Sums of squares for a spin-½ chain with XYY, YYX and Z terms

Each site n ∈ ℤ has a spin ½, with Pauli matrices Xₙ, Yₙ, Zₙ, and

H = Σₙ [−XₙYₙ₊₁Yₙ₊₂ − YₙYₙ₊₁Xₙ₊₂ − 0.25 Zₙ].

Bound the ground-state energy per site, e, by writing H as a constant plus squares.

Bounds are rounded outwards (lower ones down, upper ones up), but values after ≈ are rounded to the nearest. Gaps come from the printed numbers.

Term by term, e ≥ −2.25. Anticommuting terms do better, with a term shared among its translates where that helps: (−(1/3)X₁Y₂Y₃ − (1/3)X₂Y₃Y₄ − (1/3)X₃Y₄Y₅ − 0.25Z₃)² = 19/48 and (−(1/3)Y₁Y₂X₃ − (1/3)Y₂Y₃X₄ − (1/3)Y₃Y₄X₅)² = 1/3, so e ≥ −√(19/48) − √(1/3) ≥ −1.207.

A square A†A has a nonnegative mean, and a Pauli string's lies in [−1, 1]. Write ≃ for equality once summed over translates.
A = 9 − 2Z₃ − 5Y₁Y₂X₃ − 5Y₂Y₃X₄ − 5Y₃Y₄X₅ has A†A = 160 − 36Z₃ − 90Y₁Y₂X₃ − 90Y₂Y₃X₄ − 90Y₃Y₄X₅ ≃ 160 − 36Z₁ − 270Y₁Y₂X₃.
B = 5 − Z₃ − 3X₁Y₂Y₃ − 3X₂Y₃Y₄ − 3X₃Y₄Y₅ has B†B = 53 − 10Z₃ − 30X₁Y₂Y₃ − 30X₂Y₃Y₄ − 30X₃Y₄Y₅ ≃ 53 − 10Z₁ − 90X₁Y₂Y₃.
The summand of H is then ≃ (1/270) A†A + (1/90) B†B − 319/270 − (1/180) Z₁, so e ≥ −319/270 − 1/180 = −641/540 ≈ −1.1870.

Matrix-product states of bond dimension χ give e ≤ −0.981 (χ = 2), −1.031 (χ = 4), −1.053 (χ = 8) and −1.054 (χ = 16 to 32). From its unrounded means, the best has ⟨A†A⟩ = 16.8 and ⟨B†B⟩ = 5.98. With their weights these contribute 0.062 + 0.066 = 0.128 to its excess of about 0.133 over −641/540, and the leftover strings the rest. The best product state found has −0.783, which puts the correlation energy at about 0.271. Gaps to −1.054 below are fractions of that.

A semidefinite program finds the best squares built from all strings, of limited length, in a window of sites, with leftover terms of H bounded by their size:

most factors | most sites spanned | window | strings | e ≥ | gap | time
1 | 1 | 4 | 13 | −2.25 | 441% | 0.02 s
1 | 1 | 12 | 37 | −2.25 | 441% | 0.02 s
2 | 2 | 4 | 40 | −1.434 | 140% | 0.02 s
2 | 2 | 10 | 112 | −1.426 | 137% | 0.05 s
2 | 3 | 6 | 100 | −1.247 | 71% | 0.05 s
3 | 3 | 4 | 112 | −1.426 | 137% | 0.04 s
3 | 3 | 6 | 208 | −1.182 | 47% | 0.2 s
2 | 3 | 10 | 184 | −1.238 | 68% | 0.2 s
3 | 3 | 8 | 304 | −1.155 | 37% | 0.8 s
3 | 3 | 12 | 496 | −1.150 | 35% | 6 s
3 | 4 | 6 | 397 | −1.182 | 47% | 0.7 s
4 | 4 | 6 | 640 | −1.182 | 47% | 3 s

So −1.150 ≤ e ≤ −1.054. The lower bound comes from the row (3, 3, 12), by a separate certificate that is not printed.

uncertified mean | best row's optimum | trial state
XₙYₙ₊₁Yₙ₊₂ | 0.556 | 0.483
YₙYₙ₊₁Xₙ₊₂ | 0.556 | 0.483
Zₙ | 0.147 | 0.358